The best order of 4 unequal parallel dipoles in a linear harmonic trap

4 classical particles move on the x axis: 1 of kind A (moment q = 2, trap energy 0.5x²), 1 of kind B (moment q = 6, trap energy 0.5x²) and 2 of kind C (moment q = 9, trap energy 0.5x²). A pair at distance r adds qq′/r³. Find the order in the ground state, and enclose its energy E₀.

Bounds, including the cost of other orders, are rounded outwards (lower ones down, upper ones up), and the closest rival's energy down and its slack up. Percentages come from the printed bounds.

Clusters first. Write each trap energy as kx²/2. The k total 4, so Lagrange's identity bounds the trap energy below by Σ_pairs kk′r²/8, and each pair can be minimized alone.
pair | number | energy | best r | minimum
AB | 1 | (1/8)r² + 12/r³ | 2.702 | 1.5209
AC | 2 | (1/8)r² + 18/r³ | 2.93 | 1.7887
BC | 2 | (1/8)r² + 54/r³ | 3.65 | 2.7758
CC | 1 | (1/8)r² + 81/r³ | 3.959 | 3.2646
So E₀ ≥ 13.91. The sum of a triple's three such pair energies has the minimum (certified as below) BAC 6.942 (×2), CAC 7.637 (×1), CBC 11.124 (×1). Each pair lies in 2 triples, and dividing the total by 2 gives E₀ ≥ 16.32.

In a fixed order each pair energy is convex in x′ − x, so it lies above its tangent at trial positions, a constant force 3qq′/r⁴. The particles then decouple. With G the net force on one from the others, minimizing kx²/2 − Gx gives E ≥ E_trial − Σ (kx − G)²/(2k) for that whole order. Take CABC at −3.2, −1, 0.8, 3.5. For each later particle, a row gives the distance, the pair energy and the force on that particle.
C₁ | 2.2, 1.69, 2.305 | 4, 0.844, 0.633 | 6.7, 0.269, 0.121
A₂ | 1.8, 2.058, 3.429 | 4.5, 0.198, 0.132
B₃ | 2.7, 2.743, 3.048
particle | G | kx | slack
C₁ | −3.059 | −3.2 | 0.0099
A₂ | −1.256 | −1 | 0.033
B₃ | 1.014 | 0.8 | 0.023
C₄ | 3.301 | 3.5 | 0.020
The rows' pair energies sum to 2.803 + 2.256 + 2.743, and the trap adds 12.065. The minimum for CABC is therefore in [19.781, 19.868].

trial for CABC | lower | upper | gap/E₀
equal spacing 2.2 from −3.3, matched to the equilibrium | −7 | 22 | 146%
equilibrium rounded to 0.1 | 19.781 | 19.868 | 0.44%
equilibrium rounded to 0.01 | 19.85949 | 19.86031 | 0.0041%
equilibrium rounded to 0.001 | 19.8602528 | 19.8602563 | 1.8×10⁻⁵%
Measured from the final upper bound, the cluster bounds leave 30% and 18%.

The closest rival, BCAC, taken at −3.5, −0.9, 1.1, 3.3, has the unbalanced forces −0.201, 0.289, 0.05, −0.138, so it can't go below its energy less its slack, 20.981 − 0.073 = 20.908. Certifying all 6 orders (up to reflection) at their equilibria, in interval arithmetic, took 0.01 s.
rank | order | spacings | E, at least
1 | CABC | 2.17, 1.81, 2.67 | 19.8602557
2 | BCAC | 2.63, 1.99, 2.18 | 20.97
3 | BACC | 1.96, 1.97, 2.89 | 21.22
4 | ACBC | 2.01, 2.47, 2.64 | 23.77
5 | ABCC | 1.84, 2.46, 2.86 | 24.10
6 | ACCB | 2.00, 2.69, 2.60 | 25.19
The first equilibrium's energy is at most 19.8602558. So 19.8602557 ≤ E₀ ≤ 19.8602558, and the ground state is CABC. Any inequivalent order costs at least 1.1 more, about 5.5% of E₀.